First hole band in a continuum model of twisted bilayer WSe₂ at 3.7°, with a 2 meV bias

Take a moiré period of 5.1 nm and a mass of 0.43 mₑ, rounded so that a wave p = (h, j), in reciprocal vectors 60° apart, costs 179|p|² = 179(h² + hj + j²) meV. Summing over g = (1, 0), (−1, 1), (0, −1), and with illustrative couplings, one valley's holes see −42 Σ cos(g·r + 75°) + 1 in layer 1 and −42 Σ cos(g·r − 75°) − 1 in layer 2. Tunnelling out of layer 2 multiplies by −24 Σ exp(iq·r), over q = (−1/3, −1/3), (2/3, −1/3), (−1/3, 2/3). Bloch vector k has p = k + G + K in layer 1 and k + G − K in layer 2, with K = (1/3, 1/3). G is any reciprocal vector. With bands E₁(k) ≤ E₂(k) ≤ …, bound the first one's width W and the gap Δ = min E₂ − max E₁, and test whether the band is topological.

Bounds not marked as approximate are rounded outwards (lower ones down, upper ones up), scaled squared distances up and margins down. Percentages and bounds on W and Δ come from the printed numbers.

The potential is at least −90.1 and the tunnelling at most 72 in norm, so H ≥ 179|p|² − 162.1. Using that on the waves beyond a cutoff, in the Schur complement, gives a lower matrix to set against Ritz's. At Γ and ±K, combine each wave with its turns by 120°, which takes (1, 0) to (−1, 1), and by 240°, weighted by 1, ωᵐ and ω²ᵐ, with ω = exp(2πi/3). H conserves this rotation index m, and the waves with |p|² ≤ 1/3 give these small matrices:

k | m | layer: diagonal entry | size of coupling | lowest level ≤ | with more waves
Γ | 0 | 1: 179/3 + 1 − 42 cos 75° ≈ 49.80; 2: 179/3 − 1 − 42 cos 75° ≈ 47.80 | 48 | 0.8 | [−6.0, −5.9]
Γ | 1 | 1: 179/3 + 1 − 42 cos 195° ≈ 101.24; 2: 179/3 − 1 − 42 cos 195° ≈ 99.24 | 24 | 76.3 | [52.2, 52.3]
Γ | 2 | 1: 179/3 + 1 − 42 cos 315° ≈ 30.97; 2: 179/3 − 1 − 42 cos 315° ≈ 28.97 | 24 | 6.0 | [3.7, 3.8]
K | 0 | 1: 179/3 + 1 − 42 cos 75° ≈ 49.80; 2: −1 | 24√3 | −24.3 | [−35.6, −35.5]
K | 1 | 1: 179/3 + 1 − 42 cos 315° ≈ 30.97 | – | 31.0 | [18.8, 18.9]
K | 2 | 1: 179/3 + 1 − 42 cos 195° ≈ 101.24 | – | 101.3 | [71.8, 71.9]
−K | 0 | 1: 1; 2: 179/3 − 1 − 42 cos 75° ≈ 47.80 | 24√3 | −23.3 | [−34.5, −34.4]
−K | 1 | 2: 179/3 − 1 − 42 cos 315° ≈ 28.97 | – | 29.0 | [16.9, 17.0]
−K | 2 | 2: 179/3 − 1 − 42 cos 195° ≈ 99.24 | – | 99.3 | [70.5, 70.6]

In the whole zone |k| ≤ 1/√3, and one lower matrix serves for all levels below 20 if the omitted waves lie higher:

waves | omitted waves at least | upper − lower for E₁ and E₂ at the corners
24 | 179(√(13/3) − 1/√3)² − 162.1 ≈ 243 | up to about 1.4
42 | 179(√(19/3) − 1/√3)² − 162.1 ≈ 511 | up to about 0.023

The rotations and a mirror with complex conjugation leave 1/6 of the zone, a triangle with corners Γ = (0, 0), K′ = (2/3, −1/3) and K = (1/3, 1/3) (K′ is equivalent to −K). Cut it into cells, and let μ ≤ E₁ be the lower matrix's least eigenvalue. For any point c, μ − 179|k − c|² is concave in k, so its least value at the corners bounds the whole cell. With rounded entries, four triangles give E₁ ≥ −42.8:

corners | μ there | c | 179 × squared distance to c | least difference
Γ, (1/3, −1/6), (1/6, 1/6) | −6.0, −26.1, −26.7 | (0.25, 0.01) | 11.7, 4.2, 3.3 | −30.3
(1/6, 1/6), (1/3, −1/6), K | −26.7, −26.1, −35.6 | (0.33, 0.14) | 4.2, 16.7, 6.9 | −42.8
(1/3, −1/6), (1/2, 0), K | −26.1, −32.0, −35.6 | (0.33, 0.14) | 16.7, 4.5, 6.9 | −42.8
(1/3, −1/6), K′, (1/2, 0) | −26.1, −34.5, −32.0 | (0.59, −0.19) | 10.9, 2.8, 4.9 | −37.3

From above, freeze each cell's lowest state at its centre. Its energy is convex in k, so the corners prove E₁ ≤ −0.8:

corners | frozen state's energy there
Γ, (1/6, −1/12), (1/6, 1/6) | −0.8, −11.1, −21.6
(1/6, −1/12), (1/3, −1/6), (1/6, 1/6) | −13.6, −21.7, −17.3
(1/6, 1/6), (1/3, −1/6), K | −25.3, −9.3, −28.9
(1/3, −1/6), K′, K | −21.3, −22.7, −9.2

E₂ is bounded from below like E₁, after adding to the lower matrix a large multiple of the projector on the centre's lowest state, which has rank one. Conversely, E₁ ≤ −35.533 at K, E₁ ≥ −5.944 at Γ and E₂ ≤ 3.748 at Γ, so Δ ≤ 9.692 and W ≥ 29.589. The slack is the distance to that, as a share of it. Now bisect the worst cell repeatedly, each half keeping its parent's bound if that is better. Here the corner values and distances aren't rounded.

triangles, at most | min E₁ ≥ | max E₁ ≤ | min E₂ ≥ | W ≤ | slack | time
4 | −42.5 | −0.8 | −2.2 | 41.7 | 41% | 0.1 s
16 | −35.598 | −5.937 | 3.715 | 29.661 | 0.24% | 0.4 s
64 | −35.537 | −5.937 | 3.715 | 29.600 | 0.037% | 0.9 s

So 29.589 ≤ W ≤ 29.600 and 9.652 ≤ Δ ≤ 9.692 meV. The band is isolated, with Δ/W ≥ 0.32, and has m = 0, 0 and 0 at Γ, K and −K. Up to sign, their sum is the Chern number modulo 3, so that is a multiple of 3, perhaps zero.

As the phase varies from its 75°, these are the lowest state's m and the least margin by which it lies below the next:

phase | Γ | K | −K
10° | 0, by 86 | 0, by 104 | 0, by 103
40° | 0, by 59 | 0, by 91 | 0, by 88
70° | 0, by 17 | 0, by 58 | 0, by 56
100° | 2, by 23 | 0, by 38 | 0, by 34
130° | 2, by 29 | 0, by 33 | 0, by 29
160° | 2, by 23 | 0, by 40 | 0, by 37

So bands 1 and 2 touch at Γ between 70 and 100°.